⁶²Zn in the p3/2–f5/2–p1/2 shell model with pairing and quadrupole forces

⁶²Zn is modelled as two protons and four neutrons outside an inert ⁵⁶Ni core, in the finite basis of the orbits 1p3/2, 0f5/2 and 1p1/2 at ε = 0, 0.8 and 1.1 MeV. They interact only through isovector pairing of time-reversed states, with G = 0.3 MeV (so that a J = 0 pair in one orbit gains (j + ½)G), and the force −0.05 MeV·(r₁r₂/b²)² P₂(cos θ₁₂) between distinct nucleons, for oscillator orbitals of length b. Bound the ground-state energy E, the lowest of 4,206 levels.

Bounds are rounded outwards (lower ones down, upper ones up). Gaps come from the printed numbers, and each set of other percentages is rounded to sum to 100%, counting any unlisted rest.

Diagonal elements of the interaction V, in MeV:
p3/2–p3/2, J = 0…3: −0.80, −0.04, 0.12, −0.04
p3/2–f5/2, J = 1…4: −0.17, 0.05, 0.10, −0.07 (T = 0) and −0.15, −0.004, 0.15, −0.04 (T = 1)
p3/2–p1/2, J = 1, 2: −0.20, −0.04 (T = 0) and 0.20, 0.04 (T = 1)
f5/2–f5/2, J = 0…5: −1.13, −0.15, −0.02, 0.10, 0.12, −0.08
f5/2–p1/2, J = 2, 3: 0.03, −0.14 (T = 0) and −0.03, 0.14 (T = 1)
p1/2–p1/2, J = 0, 1: −0.30, 0
Between J = 0 pairs in p3/2, f5/2, p1/2, V ≈ [−0.80, −0.78, −0.71; −0.78, −1.13, −0.76; −0.71, −0.76, −0.30].

Average over all determinants of protons (p3/2)², neutrons (p3/2)⁴. Pair counts times means of the unrounded V, isospin 0 then 1, are 5·(−0.0405) + 10·(−0.0325) for p3/2–p3/2. With Σε = 0, this centroid gives E ≤ −0.52.

H is the sum over 15 pairs of V + (ε₁ + ε₂)/5, whose lowest eigenvalues, with their (J, T), are at least −2.080 (0, 1), −0.309 (1, 0), −0.250 (1, 0) and −0.148 (2, 0). So E ≥ 15·(−2.080) ≥ −31.20. By Yang's bound one pair state holds at most 6·20/(2·24) = 5/2 pairs, so filling the multiplets gives E ≥ (15/2)·(−2.080) + (15/2)·(−0.309) ≥ −17.92.

Minimizing ⟨H⟩ over two-body density matrices that obey necessary conditions gives a lower bound. Coupled to good angular momentum, the matrix has 63 entries, with ⟨T²⟩ ≥ 2. D, Q and G require ⟨O†O⟩ ≥ 0 for O = aa, a†a† and a†a, and T1 and T2 require ⟨O†O + OO†⟩ ≥ 0 for a†a†a† and a†a†a, in blocks labelled by the rank and isospin of O. Where a row's optimum clearly violates a block not yet imposed, one is named. The last row gives up isospin averaging, to fix exactly Z = 2 valence protons.
conditions | blocks, largest size | E ≥ | gap | violated eigenvalue | time
D | 10, 5 | −31.20 | 802% | G(1, 0): −1.2 | 30 ms
DQ | 20, 5 | −31.20 | 802% | G(1, 0): −1.2 | 50 ms
DG | 22, 8 | −5.49 | 46% | T2(1/2, 1/2): −0.085 | 70 ms
DQG | 32, 8 | −5.49 | 46% | T2(1/2, 1/2): −0.085 | 80 ms
+T1 | 45, 22 | −5.49 | 46% | T2(1/2, 1/2): −0.085 | 0.2 s
+T2 | 60, 66 | −4.37 | 13% | – | 1 s
+sharp Z | 64, 130 | −4.12 | 5.9% | – | 14 s
From above, Hartree–Fock (0.1 s) gives −0.95 and diagonalization (4,206 states, 0.1 s) gives −3.92. So −4.12 ≤ E ≤ −3.92 MeV, with the lower bound from the +sharp Z row, whose own certificate isn't printed. Gaps to that upper bound are shares of 3.40 MeV, the trial state's gain below the centroid.

In the trial state, the DQG certificate's squares make up its gap of 1.57 MeV (G 51%, D 49%). Of its 12 G blocks, these matter most. Listed, from unrounded values, are the lowest eigenvalue at the DQ optimum, the MeV lost if the block is dropped, its squares' value in the trial state, and the main transitions in its leading square.
block | eigenvalue | loss | value | transitions
(1, 0) | −1.20 | 1.9 | 0.07 | 63% f5/2→f5/2, 23% p3/2→p3/2, 14% p1/2→p1/2
(3, 0) | −1.20 | 0.71 | 0.11 | 44% f5/2→p3/2, 18% p3/2→f5/2, 17% p3/2→p3/2
(2, 0) | −1.14 | 0.35 | 0.09 | 38% f5/2→p3/2, 25% f5/2→p1/2, 19% p1/2→f5/2
(4, 0) | −1.00 | 0.26 | 0.04 | 74% f5/2→p3/2, 26% p3/2→f5/2
(5, 0) | −0.84 | 0.19 | 0.03 | 100% f5/2→f5/2
(1, 1) | −0.20 | 0.066 | 0.46 | 42% f5/2→p3/2, 34% p1/2→p1/2, 8% p3/2→p3/2

The orbits' occupations (uncertified), and the number of pairs in the fullest J = 0 isotriplet, with I the total spin:
optimum | p3/2 | f5/2 | p1/2 | pairs | ⟨I²⟩
DQ | 2.41 | 2.51 | 1.08 | 15.00 | −127.2
DQG | 3.03 | 2.15 | 0.82 | 2.87 | 0.0
+T1 | 3.03 | 2.15 | 0.82 | 2.87 | 0.0
+T2 | 3.48 | 1.97 | 0.55 | 2.60 | 0.5
Hartree–Fock | 5.51 | 0.31 | 0.18 | 1.71 | 5.9
diagonalization | 3.59 | 1.85 | 0.56 | 2.65 | 0

Neighbouring nuclei, with the same H, have these two lower bounds and upper bound:
nucleus | DQG | +T2, proton number fixed exactly | E ≤
⁶⁰Zn | −4.17 | −3.66 | −3.58
⁶¹Zn | −4.95 | −4.04 | −2.76
⁶²Zn | −5.49 | −4.12 | −3.92
⁶³Zn | −5.79 | −3.89 | −2.50
⁶⁴Zn | −5.85 | −3.37 | −3.18
Removing a neutron from ⁶²Zn changes E by −0.12 to 1.36 MeV. E(⁶¹Zn) + E(⁶³Zn) − 2E(⁶²Zn) is between −0.09 and 2.98, which leaves its sign open.